Flux 0 or π in the t–J model on a chain with four-rings and three sites per cell

Spin-½ electrons move on an infinite one-dimensional lattice with sites A, B and C in each cell, and the operators c are projected so that no site is doubly occupied. Each cell's bonds, with the far end's cell offset in brackets, are of three types:
  α: A–B, A–C
  β: A–A(1)
  γ: B–C(1)
Coordination numbers are 4 for A, and 2 for B and C.

  H = Σ_bonds [−t T_ij + J(S_i·S_j − (1/4) n_i n_j)],

with T_ij = Σ_σ (c†_iσ c_jσ + h.c.), n_i = n_i↑ + n_i↓ and S_i the spin at i. Here t = 1 and J = 0.4. In a second model t has the opposite sign on A–A(1), in every cell. Which has the lower ground-state energy per site e, at n = 1/6, 1/3, 1/2, 2/3 and 5/6 electrons per site?

Bounds are rounded outwards (lower ones down, upper ones up), and a tiny safety margin can shift even round values. Gaps come from the printed numbers.

Only the product of signs around a ring matters. The mean diagonal element of the k-th power of the matrix −t_ij sums closed walks of k steps. For k = 2 to 6 it is 8/3, 0, 16, 0 and 344/3 in the first model, and 8/3, 0, 32/3, 0 and 152/3 in the second, so rings of four sites tell them apart.

Lower bounds come from Anderson's argument. In a symmetry-averaged state equivalent terms have equal means, so one cell of H − μ Σ n_i has the same mean as any cluster operator h with the same total coefficient for each type of term. That mean is at least the lowest level of h over all particle numbers. The equivalent sites are B ~ C. In the second model the symmetries may change signs of c, so within a type a hopping on a reversed bond counts with a minus sign. The coefficients are optimized on the sites A0 B0 C0 A1 C1, and then on A0 B0 A1 B1 C1 A2 B2 C2 A3 C3, there with T_ij and S_i·S_j allowed on further pairs, in 6 s a point. Sites are named by position, so B1 is site B of cell 1. Upper bounds are from matrix-product states of bond dimension up to 56. The gap between the two is given relative to the energy that the upper bound gains over uncorrelated sites, filled at random.

For the first model at n = 1/2, with sites numbered from 1 as listed, the coefficients on five sites, at μ = −0.09, round to
  h = −0.86 T_12 − 0.58 T_13 − 0.56 T_45 − T_14 − T_25 + 0.3 S_1·S_2 + 0.76 S_1·S_3 − 0.26 S_4·S_5 + 0.4 S_1·S_4 + 0.4 S_2·S_5 − 0.18 n_1 n_2 + 0.32 n_1 n_3 − 0.34 n_4 n_5 − 0.1 n_1 n_4 − 0.1 n_2 n_5 + 0.09 n_1 + 0.15 n_2 − 0.08 n_3 + 0.11 n_5.
With 0, 1, 2, … electrons the lowest levels are about 0.00, −1.70, −2.610, −2.609, −2.12, −1.07. The proved minimum gives e ≥ [−2.6098 − 0.09 × 1.5]/3 ≥ −0.9150. A separate certificate, not shown, has less rounded coefficients, and its own minimum over all particle numbers gives −0.9149.

For the second, the coefficients on five sites, at μ = −0.35, round to
  h = −0.89 T_12 − 0.61 T_13 − 0.5 T_45 + T_14 − T_25 + 0.41 S_1·S_2 − 0.28 S_1·S_3 + 0.67 S_4·S_5 + 0.4 S_1·S_4 + 0.4 S_2·S_5 + 0.12 n_1 n_2 + 0.06 n_1 n_3 − 0.38 n_4 n_5 − 0.1 n_1 n_4 − 0.1 n_2 n_5 + 0.02 n_1 + 0.33 n_4 + 0.26 n_2 − 0.06 n_3 + 0.5 n_5.
The levels are about 0.00, −1.38, −2.049, −2.057, −1.62, −0.33. The proved minimum gives e ≥ [−2.0570 − 0.35 × 1.5]/3 ≥ −0.8607. A separate certificate with less rounded coefficients gives −0.8592.

The table's other lower bounds, including all those on 10 sites, come from separate certificates that are not shown. Unless stated otherwise, what follows uses the better lower bound in each row.
n | model | lower bound, 5 sites | lower bound, 10 sites | upper bound | uncorrelated sites | gap
1/6 | first | −0.5001 | −0.4544 | −0.4352 | −0.0037 | 4.4%
1/6 | second | −0.4271 | −0.3747 | −0.3634 | −0.0037 | 3.1%
1/3 | first | −0.7886 | −0.7035 | −0.6874 | −0.0148 | 2.4%
1/3 | second | −0.6873 | −0.6338 | −0.6314 | −0.0148 | 0.39%
1/2 | first | −0.9149 | −0.8118 | −0.7968 | −0.0333 | 2.0%
1/2 | second | −0.8592 | −0.7964 | −0.7757 | −0.0333 | 2.8%
2/3 | first | −0.8310 | −0.7667 | −0.7618 | −0.0593 | 0.70%
2/3 | second | −0.8300 | −0.7685 | −0.7572 | −0.0593 | 1.6%
5/6 | first | −0.6361 | −0.5878 | −0.5745 | −0.0926 | 2.8%
5/6 | second | −0.6828 | −0.6269 | −0.6106 | −0.0926 | 3.1%

The second energy minus the first lies, at
  n = 1/6: between −0.3747 + 0.4352 = 0.0605 and −0.3634 + 0.4544 = 0.091, so the first model is lower.
  n = 1/3: between −0.6338 + 0.6874 = 0.0536 and −0.6314 + 0.7035 = 0.0721, so the first model is lower.
  n = 1/2: between −0.7964 + 0.7968 = 0.0004 and −0.7757 + 0.8118 = 0.0361, so the first model is lower.
  n = 2/3: between −0.7685 + 0.7618 = −0.0067 and −0.7572 + 0.7667 = 0.0095, so these bounds do not decide. The trial energies differ by 0.0046.
  n = 5/6: between −0.6269 + 0.5745 = −0.0524 and −0.6106 + 0.5878 = −0.0228, so the second model is lower.
The 5-site bounds already decide n = 1/6 and 1/3. By continuity the two energies cross between n = 1/2 and 5/6.